The ground-state spin of Fe₈Cu₂ as a 10-site fragment of the face-centred cubic lattice

Sites 1…5, 7, 8, 9 are Fe³⁺ (s = 5/2); sites 6, 10 are Cu²⁺ (s = 1/2). H = Σ J Sᵢ·Sⱼ over 12 bonds (model values, cm⁻¹):
J = 40 on 1–4, 5–7, 6–10
J = 30 on 1–2, 1–5, 2–5, 3–4, 7–8
J = 20 on 4–6, 6–9, 7–10, 9–10
Without diagonalizing, which total spin from 0 to 21 has the least energy E(S)? M is the total Sᶻ.

Bounds are rounded outwards (lower ones down, upper ones up). Differences and the percentage come from the printed bounds.

Lieb–Mattis fails on the loop 1–2–5–1, with its 3 antiferromagnetic bonds. A best collinear state turns 2, 4, 7, 9 down and frustrates 1–5, 6–10, for an energy −1547.5 + 2×197.5 = −1152.5 and |M| = 1.

S(A) sums the spins on the sites A, and a ⊗ b → c gives the sizes of two spins and of their sum. In a coupled state Sᵢ acts as gᵢS(A) (projection theorem), with g = 1 at first. Joining A to B adds the energy K times the product S(A)·S(B), where K = Σ J gᵢgⱼ over the bonds between them:
  Align S(1,3) to 5: g = 1/2.
  Align S(5,8) to 5: g = 1/2.
  Align S(6,10) to 1: g = 1/2, inner bonds 40×0.25 = 10.
  S(5,8) with S₇, 5 ⊗ 5/2 → 5/2: product (8.75 − 30 − 8.75)/2 = −15, K = 40×(1/2) + 30×(1/2) = 35, energy −525; g scales by (30 − 15)/8.75 = 12/7 and −5/7.
  S(1,3) with S₄, 5 ⊗ 5/2 → 5/2: product (8.75 − 30 − 8.75)/2 = −15, K = 40×(1/2) + 30×(1/2) = 35, energy −525; g scales by (30 − 15)/8.75 = 12/7 and −5/7.
  S(1,3,4) with S(5,7,8), 5/2 ⊗ 5/2 → 3: product (12 − 8.75 − 8.75)/2 = −2.75, K = 30×(6/7)×(6/7) = 1080/49, energy −2970/49; g scales by 1/2 and 1/2.
  S(1,3,4,5,7,8) with S₂, 3 ⊗ 5/2 → 1/2: product (0.75 − 12 − 8.75)/2 = −10, K = 2×30×(3/7) = 180/7, energy −1800/7; g scales by (12 − 10)/0.75 = 8/3 and −5/3.
  S(6,10) with S₉, 1 ⊗ 5/2 → 3/2: product (3.75 − 2 − 8.75)/2 = −3.5, K = 2×20×(1/2) = 20, energy −70; g scales by (2 − 3.5)/3.75 = −2/5 and 7/5.
  S(1…5,7,8) with S(6,9,10), 1/2 ⊗ 3/2 → 1: product (2 − 0.75 − 3.75)/2 = −1.25, K = 2×20×(−20/21)×(−1/5) = 160/21, energy −200/21.
So min E ≤ 10 − 2×525 − 2970/49 − 1800/7 − 70 − 200/21 < −1437.2, with S = 1. A matrix-product state certifies E(1) ≤ −1467.6. Any sector with a lower bound above that is out.

Split H − 60M into solvable pieces, whose minima add up to a lower bound. M′ is a piece's own M:
  20 S₁·S₄ is least at 5/2 ⊗ 5/2 → 0: 20×(−8.75) = −175; likewise S₅·S₇
  30 S₃·S₄ − 60M′ is least at 5/2 ⊗ 5/2 → 1: 30×(−7.75) − 60×1 = −292.5; likewise S₇·S₈
  20 S₆·S₁₀ is least at 1/2 ⊗ 1/2 → 0: 20×(−0.75) = −15
  20 S₄·S(1,6) is least at 5/2 ⊗ 3 → 1/2: 20×(−10) = −200; likewise S₇·S(5,10)
  15 S(1,2,5)² − 60M′ is least at spin 3/2: 15×3.75 − 60×(3/2) = −33.75
  10 S(6,9,10)² − 60M′ is least at spin 5/2: 10×8.75 − 60×(5/2) = −62.5
Bonds in several pieces get their full J: 2×20 = 40 on 1–4, 6–10 (and bonds equivalent by symmetry). The pieces' fields total 60 on every site. Subtract the squares' s(s+1) terms, 496.25. The sum is −2×175 − 2×292.5 − 15 − 2×200 − 33.75 − 62.5 − 496.25 = −1942.5, so at M = S, E(S) ≥ −1942.5 + 60S. That reaches −1467.6 at S ≈ 7.92, and excludes S ≥ 8.

A moment bound minimizes ⟨H⟩ requiring only ⟨O†O⟩ ≥ 0 for spin polynomials O of a given degree (at degree 3, scalars and vectors on connected sites), and that S² acts as S(S+1) in the moments used. Optimality adds two facts about a sector's lowest state: ⟨[H, Sᵢ·Sⱼ×Sₖ]⟩ = 0, and ⟨[O, [H, O]]⟩ ≥ 0 for O = Σ c Sᵢ·Sⱼ. Certified bounds on E(S) (costs are for S = 1), with a dash where one wasn't run:
S | multiplets | degree 1 (25 moments, <0.1 s) ≥ | degree 2 (515, 0.4 s) ≥ | + optimality (515, 0.8 s) ≥ | + degree 3 (1315, 2 s) ≥ | trial ≤
0 | 10,366 | −1773.7 | −1466.6 | −1465.3 | −1460.3 | −1458.4
1 | 29,966 | −1790.8 | −1475.7 | −1474.6 | −1469.9 | −1467.6
2 | 46,375 | −1788.5 | −1472.4 | −1471.2 | −1466.2 | −1462.8
3 | 58,079 | −1776.9 | −1461.5 | – | – | –
4 | 64,309 | −1757.4 | −1443.4 | – | – | –
5 | 65,101 | −1730.2 | −1416.3 | – | – | –
6 | 61,216 | −1694.8 | −1379.4 | – | – | –
7 | 53,920 | −1650.5 | −1331.9 | – | – | –
The spins not listed are already excluded.

Degree 1 removes none; degree 2 removes S = 0 and 3 to 7; optimality removes none; degree 3 removes S = 2. E(1) is enclosed to 2.3 cm⁻¹ (0.16% of 1467.6). So the ground state has S = 1, as the collinear state suggests. The lowest level of another spin lies between −1466.2 + 1467.6 = 1.4 and −1462.8 + 1469.9 = 7.1 cm⁻¹ higher.

Uncertified mean ⟨Sᶻᵢ⟩ at M = S = 1 in the last relaxation (trial state in brackets): −0.48 (−0.50) on {1,5}, 0.87 (0.91) on {2}, −0.61 (−0.63) on {3,8}, 0.51 (0.53) on {4,7}, −0.21 (−0.21) on {6,10}, 1.72 (1.72) on {9}. Over all sites they add up to M, apart from rounding.